Ground-state phase diagram of the hard-core lattice gas on the stuffed kagome lattice

The infinite stuffed kagome lattice consists of the integer points (x, y), of type A where x and y are both even and B elsewhere, with metric R² = x² + xy + y². Each site has an occupation n = 0 or 1, and H = Σ V nᵢnⱼ − Σ μ nᵢ, counting each pair once, with couplings labelled by symmetry class. No two particles may form a pair of class 1 or 1′.

class | R² | example | pairs per site
1 | 1 | (0,0) to (1,0), A–B | 3/2
1′ | 1 | (1,0) to (0,1), B–B | 3/2
2 | 3 | (0,0) to (1,1), A–B | 3/2
2′ | 3 | (−1,0) to (0,1), B–B | 3/2

Bound the ground-state energy per site, E₀, for all real V₂, V₂′, μ_A and μ_B.

With spatial averages θ = ⟨n⟩ and P = ⟨nᵢnⱼ⟩, the energy per site is E = −(1/4)μ_A θ_A − (3/4)μ_B θ_B + (3/2)V₂P₂ + (3/2)V₂′P₂′. An inequality that holds in every state of a small cluster can be averaged over all the cluster's symmetry images. That makes it a linear constraint on these moments in any configuration, periodic or not. Below, a, b, c, … are the values on a cluster's sites, in order, and brackets give the classes of their pairs.

On the pair a (0,0), b (1,1) [types AB; in class 2], L₁ = ⟨b(1−a)⟩ = θ_B − P₂ ≥ 0.
On (−1,0), (0,1) [types BB; in class 2′], L₂ = ⟨a(1−b)⟩ = θ_B − P₂′ ≥ 0.
On the sites of L₁, L₃ = ⟨a(1−b)⟩ = θ_A − P₂ ≥ 0.
On the equilateral triangle a (2,0), b (0,1), c (1,2) [types ABB; ab, ac in class 2; bc in 2′], the integer N = b+c−a has ⟨N⟩ = −θ_A + 2θ_B and ⟨N²⟩ = θ_A + 2θ_B − 4P₂ + 2P₂′, so N(N−1) ≥ 0 gives L₄ = θ_A − 2P₂ + P₂′ ≥ 0.
On the rhombus a (0,0), b (1,0), c (−1,1), d (0,1) [types ABBB; ab, ac, ad, bd, cd excluded; bc in 2′], N = a+b+c+d has ⟨N⟩ = θ_A + 3θ_B and ⟨N²⟩ = θ_A + 3θ_B + 2P₂′, so (N−1)(N−2) ≥ 0 gives L₅ = 1 − θ_A − 3θ_B + P₂′ ≥ 0.
On the rhombus a (0,0), b (1,0), c (0,1), d (1,1) [types ABBB; ab, ac, bc, bd, cd excluded; ad in 2], N = a+b+c+d has ⟨N⟩ = θ_A + 3θ_B and ⟨N²⟩ = θ_A + 3θ_B + 2P₂, so (N−1)(N−2) ≥ 0 gives L₆ = 1 − θ_A − 3θ_B + P₂ ≥ 0.
On a (0,0), b (1,0), c (2,0), d (0,1), e (1,1), f (2,1), g (0,2), k (1,2) [types ABABBBAB], add these lines, whose means follow the arrows:
  c + g − 2a → 0
  −2(b + d + e) → −6θ_B
  2ae − (bg + cd) − 3(ck + fg) → −6P₂
  3(bf + dk) → 6P₂′
  2(ac + ag) − 4cg → 0, in a further class 3′, with R² = 4
Over 28 allowed states the least sum is −2, so L₇ = 1 − 3θ_B − 3P₂ + 3P₂′ ≥ 0.
On a (1,−2), b (2,−2), c (−1,−1), d (0,−1), e (1,−1), f (2,−1), g (−2,0), k (−1,0), l (0,0), m (1,0), o (−2,1), p (−1,1), r (0,1), s (1,1), t (−1,2), u (0,2) [types BABBBBABABBBBBBA], add:
  3l → 3θ_A
  −3(e + k + r) → −9θ_B
  −(bd + bm + dg + gp + mu + pu) − 2(al + cl + fl + lo + ls + lt) → −18P₂
  3(ek + er + kr) + 2(af + co + st) + dm + dp + mp → 18P₂′
  bk + br + eg + eu + gr + ku − (ag + bc + bs + fu + gt + ou) → 0, in a further class 4, with R² = 7
Over 565 allowed states the least sum is −3, so L₈ = 1 + θ_A − 3θ_B − 6P₂ + 6P₂′ ≥ 0.
On a (2,−2), b (0,−1), c (1,−1), d (2,−1), e (3,−1), f (−1,0), g (0,0), k (1,0), l (2,0), m (3,0), o (−1,1), p (0,1), r (1,1), s (2,1), t (−2,2), u (−1,2), v (0,2), w (1,2), β (2,2), γ (−1,3), ζ (0,3) [types ABBBBBABABBBBBABABABB], add:
  2(a + t + β) → 6θ_A
  −(cl + dg + gu + lw + ov + sv) − 2(ab + ae + ak + ft + gr + kv + lp + mβ + pt + rβ + tγ + βζ) → −30P₂
  2(bk + ek + fp + mr + pγ + rζ) + bo + cf + cp + dm + dr + es + ko + ks + pw + ru + uζ + wγ → 24P₂′
Over 3,894 allowed states the least sum is −2, so L₉ = 1 + 3θ_A − 15P₂ + 12P₂′ ≥ 0.

These, with the obvious P₂ ≥ 0 and P₂′ ≥ 0, enclose a polytope with 9 vertices. As E is linear, its least value at a vertex bounds E₀ from below.

vertex | k with Lₖ = 0 | θ_A | θ_B | P₂ | P₂′ | E
I | 1, 2, 5, 6 | 1 | 0 | 0 | 0 | −μ_A/4
II | 3, 4, 5, 6, 7, 8 | 0 | 1/3 | 0 | 0 | −μ_B/4
III | 1, 2, 3, 4 | 0 | 0 | 0 | 0 | 0
IV | 1, 5, 7, 8, 9 | 1/2 | 1/6 | 1/6 | 0 | (2V₂ − μ_A − μ_B)/8
V | 1, 2, 3, 4, 5, 6, 7 | 1/3 | 1/3 | 1/3 | 1/3 | (6V₂ + 6V₂′ − μ_A − 3μ_B)/12
VI | 1, 4, 7, 8, 9 | 1/3 | 2/9 | 2/9 | 1/9 | (4V₂ + 2V₂′ − μ_A − 2μ_B)/12
VII | 2, 3, 6 | 0 | 1/3 | 0 | 1/3 | (2V₂′ − μ_B)/4
VIII | 4, 8, 9 | 2/9 | 5/27 | 1/9 | 0 | (6V₂ − 2μ_A − 5μ_B)/36
IX | 1, 4, 9 | 2/9 | 1/9 | 1/9 | 0 | (6V₂ − 2μ_A − 3μ_B)/36

Periodic structures realize these:
I: particles on type A and vacancies on type B.
II: particles only at (1,0), with periods (2,0), (0,2) (4-site cell).
III: the empty lattice.
IV: particles only where 2x + y ≡ 0 mod 4 (8-site cell).
V: particles only where x − y ≡ 0 mod 3 (12-site √3×√3 cell).
VI: particles only at (0,0), (3,0), (1,1), with periods (2,2), (−2,4) (12-site √3×√3 cell).
VII: particles only at (0,1), (3,1), (1,2), with periods (2,2), (−2,4) (12-site √3×√3 cell).
VIII: particles only at (3,−1), (0,0), (1,1), (4,1), (2,2), (−1,3), (1,4), with periods (6,0), (0,6) (36-site 3×3 cell).
IX: particles only at (0,0), (1,1), (4,1), (2,2), (1,4), with periods (6,0), (0,6) (36-site 3×3 cell).

As all 9 are realized, the bound is always exact. A realized vertex is a ground state wherever no adjacent vertex (in brackets) is lower, for example:
VII: μ_B ≥ 2V₂′ + μ_A (I), V₂′ ≤ 0 (II), μ_B ≥ 2V₂′ (III), 6V₂ ≥ μ_A (V).
VIII: μ_A ≥ 3V₂ + 2μ_B (II), 6V₂ + μ_B ≥ 5μ_A (IV), 6V₂ + 6V₂′ ≥ μ_A + μ_B (VI), μ_B ≥ 0 (IX).
IX: 2μ_A + 3μ_B ≥ 6V₂ (III), 6V₂ ≥ 5μ_A + 3μ_B (IV), 6V₂ + 6V₂′ ≥ μ_A + 3μ_B (VI), μ_B ≤ 0 (VIII).

The last table starts from the box in which each moment has its own range, and admits the Lₖ by cluster size. It counts the region's vertices and those that a structure realizes. The searches whose results were kept took 0.5 s, with candidate clusters and inequalities already listed.

inequalities | vertices | realized | relative volume
none | 16 | 2 | 411
up to 2 sites | 8 | 2 | 85.5
up to 3 sites | 9 | 2 | 72.7
up to 4 sites | 6 | 5 | 1.01
up to 8 sites | 7 | 6 | 1.003
up to 16 sites | 8 | 7 | 1.001
up to 21 sites | 9 | 9 | 1.000